Which excitation classes a density-matrix bound needs: pyridazine (C₄H₄N₂) with C1–H1 and C2–H2 at 1.6 Å, (8e, 8o)

The model geometry is planar C2v, with these bond lengths in Å: C1–C2 1.38; C1–C4, C2–C3 1.39; C3–N1, C4–N2 1.32; N1–N2 1.30; C1–H1, C2–H2 1.08; C3–H3, C4–H4 1.08. Angles: C4–C1–C2 117°, H1–C1–C2 122°, H4–C4–C1 122°. From there C1–H1 and C2–H2 are set to 1.6 Å, the pieces moving rigidly. H is the Coulomb Hamiltonian of 8 electrons in the 8 natural orbitals of a ¹A₁ CASSCF/6-31G solution, with 17 inner orbitals (8 a₁, 1 a₂, 1 b₁, 7 b₂) kept full. This finite model is defined by its integrals in double precision, and its lower bounds say nothing about the continuum.

Orbitals (C2v labels; main atomic weights):
1 (a₁): σ(C1–C2); C1/C2 2p 66%, C1/C2 2s 31%
2 (b₁): π(C1–C2); C1/C2 2p 85%, C3/C4 2p 9%
3 (a₁): σ(C1–H1, C2–H2); C1/C2 2p 49%, H1/H2 1s 41%
4 (b₂): σ(C1–H1, C2–H2); H1/H2 1s 52%, C1/C2 2p 35%
5 (a₁): σ*(C1–H1, C2–H2); H1/H2 1s 58%, C1/C2 2p 30%
6 (b₂): σ*(C1–H1, C2–H2); H1/H2 1s 47%, C1/C2 2p 33%
7 (a₂): π*(C1–C2); C1/C2 2p 86%, N 2p 9%
8 (b₂): σ*(C1–C2); C1/C2 2p 65%, C1/C2 2s 32%

The determinant Φ with occupations |22220000⟩ lies at −262.3440 hartree. E is H's lowest singlet eigenvalue, in millihartree (mEh) from there, and −E will be called the correlation energy. If operators are sorted by whether each index is filled or empty in Φ, which classes tighten the lower bound?

Energy bounds are rounded outwards (lower ones down, upper ones up). The gaps and percentages that follow come from the printed numbers.

⟨H⟩ is linear in the one- and two-electron density matrices (the moments), so its minimum under conditions that every state obeys is a lower bound, here certified in interval arithmetic. The minimizing moments are called the optimum. With annihilators a, occupations n = a†a and their total N, ⟨B†B⟩ ≥ 0 for any linear combination B of monomials aa (D), a†a† (Q) or a†a (G). For aaa (T1) or a†aa (T2), the three-electron terms cancel in ⟨B†B + BB†⟩ ≥ 0. The moments are spin-invariant, and obey the sum rules ⟨X(N − 8)⟩ = ⟨XS_z⟩ = 0 for X = 1 or a†a.

Full CI (480 ¹A₁ functions) gives a state Ψ with the leading weights |22220000⟩ 0.887, |22111100⟩ 0.035, |20220020⟩ 0.014, |22202000⟩ 0.013, |22022000⟩ 0.0097, |22200200⟩ 0.0092 and occupations 1.980, 1.950, 1.922, 1.911, 0.090, 0.077, 0.050, 0.019. Ψ proves E ≤ −127.111 and is numerically exact, so a lower bound's gap to that is its own slack. DQG gives E ≥ −138.82 in 0.1 s, a gap of 11.709 mEh, or 9.2% of the correlation energy.

Write o for an annihilator on the filled orbitals 1, 2, 3 and 4, and v for one on the empty 5, 6, 7 and 8. The column Φ has ⟨B†B⟩, or ⟨B†B + BB†⟩, in Φ for a monomial B on distinct spin orbitals. Moments are uncertified. Barring one class of monomials from the B of DQG gives:
class | monomials | Φ | E ≥ without it | factor on the gap
oo (D) | C(8,2) = 28 | 1 | −142.98 | ×1.36
ov (D) | 8×8 = 64 | 0 | −140.41 | ×1.14
vv (D) | C(8,2) = 28 | 0 | −143.24 | ×1.38
o†o† (Q) | C(8,2) = 28 | 0 | −142.77 | ×1.34
o†v† (Q) | 8×8 = 64 | 0 | −140.15 | ×1.11
v†v† (Q) | C(8,2) = 28 | 1 | −142.70 | ×1.33
o†o (G) | 8×8 = 64 | 0 | −447 | ×27.3
o†v (G) | 8×8 = 64 | 0 | −587 | ×39.3
v†o (G) | 8×8 = 64 | 1 | −539 | ×35.2
v†v (G) | 8×8 = 64 | 0 | −495 | ×31.4

Without vv, the optimum violates D, for example on orbitals 4 [σ(C1–H1, C2–H2)], 5 [σ*(C1–H1, C2–H2)] and 7 [π*(C1–C2)]. Take B₁ = a₄↓a₄↑, B₂ = a₅↓a₅↑ and B₃ = a₇↓a₇↑.
rounded mean of | Ψ | optimum
B₁†B₁ = n₄↑n₄↓ | 0.935 | 0.933
B₂†B₂ = n₅↑n₅↓ | 0.025 | 0.030
B₃†B₃ = n₇↑n₇↓ | 0.017 | 0.024
B₁†B₂ = a†₄↑a†₄↓a₅↓a₅↑ | −0.112 | −0.131
B₁†B₃ = a†₄↑a†₄↓a₇↓a₇↑ | −0.009 | −0.044
B₂†B₃ = a†₅↑a†₅↓a₇↓a₇↑ | 0.002 | −0.020
For B = B₁ + 4B₂ + 3B₃, the last column gives ⟨B†B⟩ = 0.933 + 16×0.030 + 9×0.024 − 8×0.131 − 6×0.044 − 24×0.020 = −0.163, against 0.586 in Ψ.

Without o†o†, the optimum violates Q, for example on orbitals 2 [π(C1–C2)], 4 [σ(C1–H1, C2–H2)] and 7 [π*(C1–C2)]. Take B₁ = a†₇↑a†₇↓, B₂ = a†₄↑a†₄↓ and B₃ = a†₂↑a†₂↓.
rounded mean of | Ψ | optimum
B₁†B₁ = (1−n₇↑)(1−n₇↓) = 1 − n₇↑ − n₇↓ + n₇↑n₇↓ | 0.967 | 0.962
B₂†B₂ = (1−n₄↑)(1−n₄↓) = 1 − n₄↑ − n₄↓ + n₄↑n₄↓ | 0.024 | 0.030
B₃†B₃ = (1−n₂↑)(1−n₂↓) = 1 − n₂↑ − n₂↓ + n₂↑n₂↓ | 0.017 | 0.021
B₁†B₂ = a₇↓a₇↑a†₄↑a†₄↓ = a†₄↑a†₄↓a₇↓a₇↑ | −0.009 | −0.044
B₁†B₃ = a₇↓a₇↑a†₂↑a†₂↓ = a†₂↑a†₂↓a₇↓a₇↑ | −0.125 | −0.145
B₂†B₃ = a₄↓a₄↑a†₂↑a†₂↓ = a†₂↑a†₂↓a₄↓a₄↑ | 0.003 | −0.017
For B = B₁ + 2B₂ + 4B₃, the last column gives ⟨B†B⟩ = 0.962 + 4×0.030 + 16×0.021 − 4×0.044 − 8×0.145 − 16×0.017 = −0.190, against 0.347 in Ψ.

Without o†v, the optimum violates G, for example on orbitals 1 [σ(C1–C2)], 2 [π(C1–C2)], 7 [π*(C1–C2)] and 8 [σ*(C1–C2)]. Take B₁ = a†₇↓a₂↓, B₂ = a†₂↑a₇↑ and B₃ = a†₁↑a₈↑.
rounded mean of | Ψ | optimum
B₁†B₁ = n₂↓(1−n₇↓) = n₂↓ − n₂↓n₇↓ | 0.973 | 0.899
B₂†B₂ = (1−n₂↑)n₇↑ = n₇↑ − n₂↑n₇↑ | 0.023 | 0.099
B₃†B₃ = (1−n₁↑)n₈↑ = n₈↑ − n₁↑n₈↑ | 0.008 | 0.091
B₁†B₂ = a†₂↓a₇↓a†₂↑a₇↑ = a†₂↑a†₂↓a₇↓a₇↑ | −0.125 | −0.299
B₁†B₃ = a†₂↓a₇↓a†₁↑a₈↑ = −a†₁↑a†₂↓a₈↑a₇↓ | −0.049 | −0.269
B₂†B₃ = a†₇↑a₂↑a†₁↑a₈↑ = −a†₁↑a†₇↑a₈↑a₂↑ | 0.011 | −0.001
For B = B₁ + 2B₂ + 2B₃, the last column gives ⟨B†B⟩ = 0.899 + 4×0.099 + 4×0.091 − 4×0.299 − 4×0.269 − 8×0.001 = −0.621, against 0.489 in Ψ.

Now add one three-index class to DQG. An eigenvalue is the least value of a condition's mean square over B with coefficients of norm 1, here at the DQG optimum (– if above −10⁻⁵).
class | monomials | Φ | eigenvalue | E ≥ | gap closed
ooo (T1) | C(8,3) = 56 | 1 | – | −138.82 | 0%
oov (T1) | C(8,2)×8 = 224 | 0 | −0.0068 | −134.95 | 33%
ovv (T1) | 8×C(8,2) = 224 | 0 | −0.0079 | −134.70 | 35%
vvv (T1) | C(8,3) = 56 | 1 | – | −138.82 | 0%
o†oo (T2) | 8×C(8,2) = 224 | 0 | −0.0024 | −138.74 | 0.7%
o†ov (T2) | 8×8×8 = 512 | 0 | −0.0077 | −134.99 | 33%
o†vv (T2) | 8×C(8,2) = 224 | 1 | – | −138.82 | 0%
v†oo (T2) | 8×C(8,2) = 224 | 1 | – | −138.82 | 0%
v†ov (T2) | 8×8×8 = 512 | 0 | −0.0077 | −134.95 | 33%
v†vv (T2) | 8×C(8,2) = 224 | 0 | −0.0032 | −138.70 | 1.0%

Within ovv, the DQG optimum violates T1, for example on orbitals 1 [σ(C1–C2)], 3 [σ(C1–H1, C2–H2)], 5 [σ*(C1–H1, C2–H2)] and 8 [σ*(C1–C2)]. Take B₁ = a₈↑a₅↓a₃↑ and B₂ = a₈↑a₅↓a₁↑ (braces are anticommutators).
rounded mean of | Ψ | DQG
{B₁†, B₁} = n₃↑n₅↓n₈↑ + (1−n₃↑)(1−n₅↓)(1−n₈↑) = 1 − n₃↑ − n₅↓ − n₈↑ + n₃↑n₅↓ + n₃↑n₈↑ + n₅↓n₈↑ | 0.0187 | 0.0174
{B₂†, B₂} = n₁↑n₅↓n₈↑ + (1−n₁↑)(1−n₅↓)(1−n₈↑) | 0.0022 | 0.0002
{B₁†, B₂} = [n₅↓n₈↑ − (1−n₅↓)(1−n₈↑)]a†₃↑a₁↑ = −(1 − n₅↓ − n₈↑)a†₃↑a₁↑ | 0.0028 | 0.0064
In the last column the cross term's size exceeds the Cauchy–Schwarz limit √(0.0174×0.0002) = 0.0019. For B = B₁ − 2B₂, ⟨B†B + BB†⟩ = 0.0174 + 4×0.0002 − 4×0.0064 = −0.0074, against 0.0163 in Ψ. Alone, this 2×2 block gives E ≥ −138.77, closing 0.4% of the gap.

Two classes in the same B also bring their cross terms. The best six of the 21 pairs within T1 or T2:
pair | their separate shares | E ≥ | gap closed
oov with ovv | 33% and 35% | −132.35 | 55%
o†ov with v†vv | 33% and 1.0% | −132.45 | 54%
o†oo with v†ov | 0.7% and 33% | −132.49 | 54%
o†ov with v†ov | 33% and 33% | −132.98 | 50%
ovv with ooo | 35% and 0% | −133.53 | 45%
o†vv with v†ov | 0% and 33% | −133.84 | 43%

Across oov and ovv, the DQG optimum violates T1, for example on orbitals 1 [σ(C1–C2)], 3, 4 [σ(C1–H1, C2–H2)], 5, 6 [σ*(C1–H1, C2–H2)] and 8 [σ*(C1–C2)]. Take B₁ = a₅↑a₃↑a₁↑, B₂ = a₆↑a₄↑a₁↑ and B₃ = a₈↑a₆↑a₁↑.
rounded mean of | Ψ | DQG
{B₁†, B₁} = n₁↑n₃↑n₅↑ + (1−n₁↑)(1−n₃↑)(1−n₅↑) = 1 − n₁↑ − n₃↑ − n₅↑ + n₁↑n₃↑ + n₁↑n₅↑ + n₃↑n₅↑ | 0.0226 | 0.0231
{B₂†, B₂} = n₁↑n₄↑n₆↑ + (1−n₁↑)(1−n₄↑)(1−n₆↑) | 0.0154 | 0.0126
{B₃†, B₃} = n₁↑n₆↑n₈↑ + (1−n₁↑)(1−n₆↑)(1−n₈↑) | 0.0010 | 0.0001
{B₁†, B₂} = [n₁↑ + (1−n₁↑)]a†₃↑a†₅↑a₆↑a₄↑ = a†₃↑a†₅↑a₆↑a₄↑ | −0.0175 | −0.0168
{B₁†, B₃} = [n₁↑ + (1−n₁↑)]a†₃↑a†₅↑a₈↑a₆↑ = a†₃↑a†₅↑a₈↑a₆↑ | 0.0000 | −0.0001
{B₂†, B₃} = −[n₁↑n₆↑ − (1−n₁↑)(1−n₆↑)]a†₄↑a₈↑ = (1 − n₁↑ − n₆↑)a†₄↑a₈↑ | 0.0000 | 0.0012
For B = 2B₁ + 3B₂ − 4B₃, the last column gives ⟨B†B + BB†⟩ = 4×0.0231 + 9×0.0126 + 16×0.0001 − 12×0.0168 + 16×0.0001 − 24×0.0012 = −0.0214, against 0.0350 in Ψ. Alone, this 3×3 block gains next to nothing.

Across o†ov and v†vv, the DQG optimum violates T2, for example on orbitals 2 [π(C1–C2)], 3, 4 [σ(C1–H1, C2–H2)], 5, 6 [σ*(C1–H1, C2–H2)] and 7 [π*(C1–C2)]. Take B₁ = a†₇↓a₆↓a₅↑, B₂ = a†₂↓a₆↑a₄↓ and B₃ = a†₂↓a₅↑a₃↓, with {B₁†, B₂} = 0.
rounded mean of | Ψ | DQG
{B₁†, B₁} = n₅↑n₆↓(1−n₇↓) + (1−n₅↑)(1−n₆↓)n₇↓ = n₇↓ + n₅↑n₆↓ − n₅↑n₇↓ − n₆↓n₇↓ | 0.0407 | 0.0422
{B₂†, B₂} = (1−n₂↓)n₄↓n₆↑ + n₂↓(1−n₄↓)(1−n₆↑) | 0.0273 | 0.0277
{B₃†, B₃} = (1−n₂↓)n₃↓n₅↑ + n₂↓(1−n₃↓)(1−n₅↑) | 0.0200 | 0.0179
{B₁†, B₃} = −[n₅↑ + (1−n₅↑)]a†₂↓a†₆↓a₇↓a₃↓ = −a†₂↓a†₆↓a₇↓a₃↓ | 0.0105 | 0.0162
{B₂†, B₃} = [(1−n₂↓) + n₂↓]a†₄↓a†₆↑a₅↑a₃↓ = a†₄↓a†₆↑a₅↑a₃↓ | −0.0198 | −0.0217
For B = B₁ − 2B₂ − 3B₃, the last column gives ⟨B†B + BB†⟩ = 0.0422 + 4×0.0277 + 9×0.0179 − 6×0.0162 − 12×0.0217 = −0.0435, against 0.0293 in Ψ. Alone, this 3×3 block gives E ≥ −138.63, closing 1.6% of the gap.

From the best pair, classes are added according to the eigenvalue that they expose at the last optimum.
added | eigenvalue | spin-adapted operators | E ≥ | gap over −E | DQG gap closed | seconds
oov, ovv | −0.0084 | 176 | −132.35 | 4.1% | 55% | 0.2
ooo | −0.0024 | 200 | −131.27 | 3.3% | 64% | 0.3
vvv | −0.0014 | 224 | −130.73 | 2.8% | 69% | 0.2
o†ov | −0.00094 | 416 | −130.63 | 2.8% | 70% | 0.4
v†oo | −0.00075 | 504 | −130.39 | 2.6% | 72% | 0.4
v†vv | −0.0017 | 592 | −129.45 | 1.8% | 80% | 0.5
v†ov | −0.00074 | 784 | −128.748 | 1.3% | 86% | 1.1
o†oo | −0.00050 | 872 | −128.024 | 0.72% | 92% | 1.9
o†vv | −0.00016 | 960 | −127.631 | 0.41% | 96% | 1.6

With 18% of the operators, oov and ovv bring 58% of what all of T1 and T2 bring.